A moment hierarchy for spins 1 on a 22-site fragment of the body-centred cubic lattice

All 22 sites have spin s = 1. H = Σ J Sᵢ·Sⱼ over 32 bonds:
J = 1 on 1–7, 1–9, 2–8, 2–9, 3–9, 3–10, 4–9, 4–10, 5–10, 5–11, 6–10, 6–12, 7–13, 7–15, 8–14, 8–16, 9–15, 9–16, 10–17, 10–18, 11–17, 11–19, 12–18, 12–20, 13–21, 14–21, 15–21, 16–21, 17–22, 18–22, 19–22, 20–22
It has 3.1×10¹⁰ states and 16 site symmetries. Enclose its ground-state energy E₀.

Bounds are rounded outwards (lower ones down, upper ones up). Gaps and percentages come from the printed bounds.

Luttinger–Tisza. As a matrix, J + diag(μ) ⪰ 0 for μ = 2 on {1…6,13,14,19,20}, 3 on {7,8,11,12,15,16,17,18}, 6 on {9,10} and 4 on {21,22}. Then H + ½Σ μSᵢ² is a sum of squares, and E₀ ≥ −½Σ μ s(s+1) = −½(10×2×2 + 8×3×2 + 2×6×2 + 2×4×2) ≥ −64.000. With s² instead, unentangled states have ⟨H⟩ ≥ −32.000.

Or split H into solvable pieces and their symmetry images, and add up the minima. S(A) sums the spins on the sites A:
  S₉·S(1,2,3,4,15,16) ≥ −1×(6 + 1) = −7; likewise S₁₀·S(3,4,5,6,17,18)
  S₂₁·S(13,14,15,16) ≥ −1×(4 + 1) = −5; likewise S₂₂·S(17,18,19,20)
  S₇·S(1,13,15) ≥ −1×(3 + 1) = −4; likewise S₈·S(2,14,16), S₁₁·S(5,17,19) and S₁₂·S(6,18,20)
So E₀ ≥ −2×7 − 2×5 − 4×4 = −40. Luttinger–Tisza's optimum would make S₉·S(1,2,3,4,15,16) ≈ −12.0, below its minimum.

Matrix-product states of spin 6 keeping 10, 30 and 100 multiplets (2 s) certify E₀ ≤ −38.771, −38.821 and −38.821. From below, minimize ⟨H⟩ over moments that obey ⟨O†O⟩ ≥ 0 for O in a growing span of operators, and two commutator conditions that any ground state meets. Quadratics are Sᵢ·Sⱼ, Sᵢ×Sⱼ and the symmetric traceless tensors SᵢᵃSⱼᵇ (also with i = j). Gaps are relative to the best trial energy, −38.821:
  the identity and the 22 spins, which is Luttinger–Tisza with the best μ (53 moments, <0.1 s): E₀ ≥ −64.000, gap 65%
  + quadratics on the 32 bonds (457 moments, 0.2 s): E₀ ≥ −40.780, gap 5.0%
  + quadratics on 86 pairs within distance 2 (1610 moments, 2 s): E₀ ≥ −39.140, gap 0.82%
  + quadratics on all 231 pairs (3869 moments, 25 s): E₀ ≥ −38.975, gap 0.40%
  + ⟨[H, Sᵢ·Sⱼ×Sₖ]⟩ = 0 (3869 moments, 28 s): E₀ ≥ −38.965, gap 0.37%
  + ⟨[O†, [H, O]]⟩ ≥ 0 (3869 moments, 58 s): E₀ ≥ −38.943, gap 0.31%
So −1.7702 ≤ E₀/22 ≤ −1.7645. Entanglement gains at least −32 + 38.821 = 6.821, and the enclosure's width, 0.122, is 1.8% of that.

The quadratics gain 25.025 in reaching −38.975. That bound falls to −40.816 (7% of the gain lost) without Sᵢ·Sⱼ, falls to −47.732 (35% of the gain lost) without Sᵢ×Sⱼ and falls to −38.978 (under 1% of the gain lost) without the tensors.

Uncertified mean ⟨Sᵢ·Sⱼ⟩ in the last relaxation (trial state in brackets), for 38 of the 231 pairs:
  distance 1: −1.328 (−1.324) on 4 pairs like 1–7, −1.140 (−1.137) on 4 pairs like 1–9, −1.138 (−1.134) on 4 pairs like 3–9, −1.333 (−1.331) on 4 pairs like 7–13, −1.260 (−1.255) on 4 pairs like 7–15, −1.106 (−1.103) on 4 pairs like 9–15, −1.240 (−1.235) on 4 pairs like 13–21
  distance 2: 0.884 (0.885) on 2 pairs like 1–2
  distance 3: −0.777 (−0.789) on 4 pairs like 1–8
  distance 4: 0.765 (0.767) on 4 pairs like 1–5
The pieces' gap of 3.0% arises as the trial state's unrounded correlations give S₉·S(1,2,3,4,15,16) ≈ −6.75 against −7, S₂₁·S(13,14,15,16) ≈ −4.85 against −5 and S₇·S(1,13,15) ≈ −3.91 against −4.

With ⟨H⟩ at most the trial energy, quadratics and commutators certify that in any ground state ⟨Sᵢ·Sⱼ⟩, averaged over the 4 pairs like 9–15, is in [−1.147, −1.043], below the unentangled limit −1. Likewise 37.5 ≤ S(S+1) ≤ 43.6, so the total spin is 6. As no loop is frustrated, Lieb–Mattis agrees.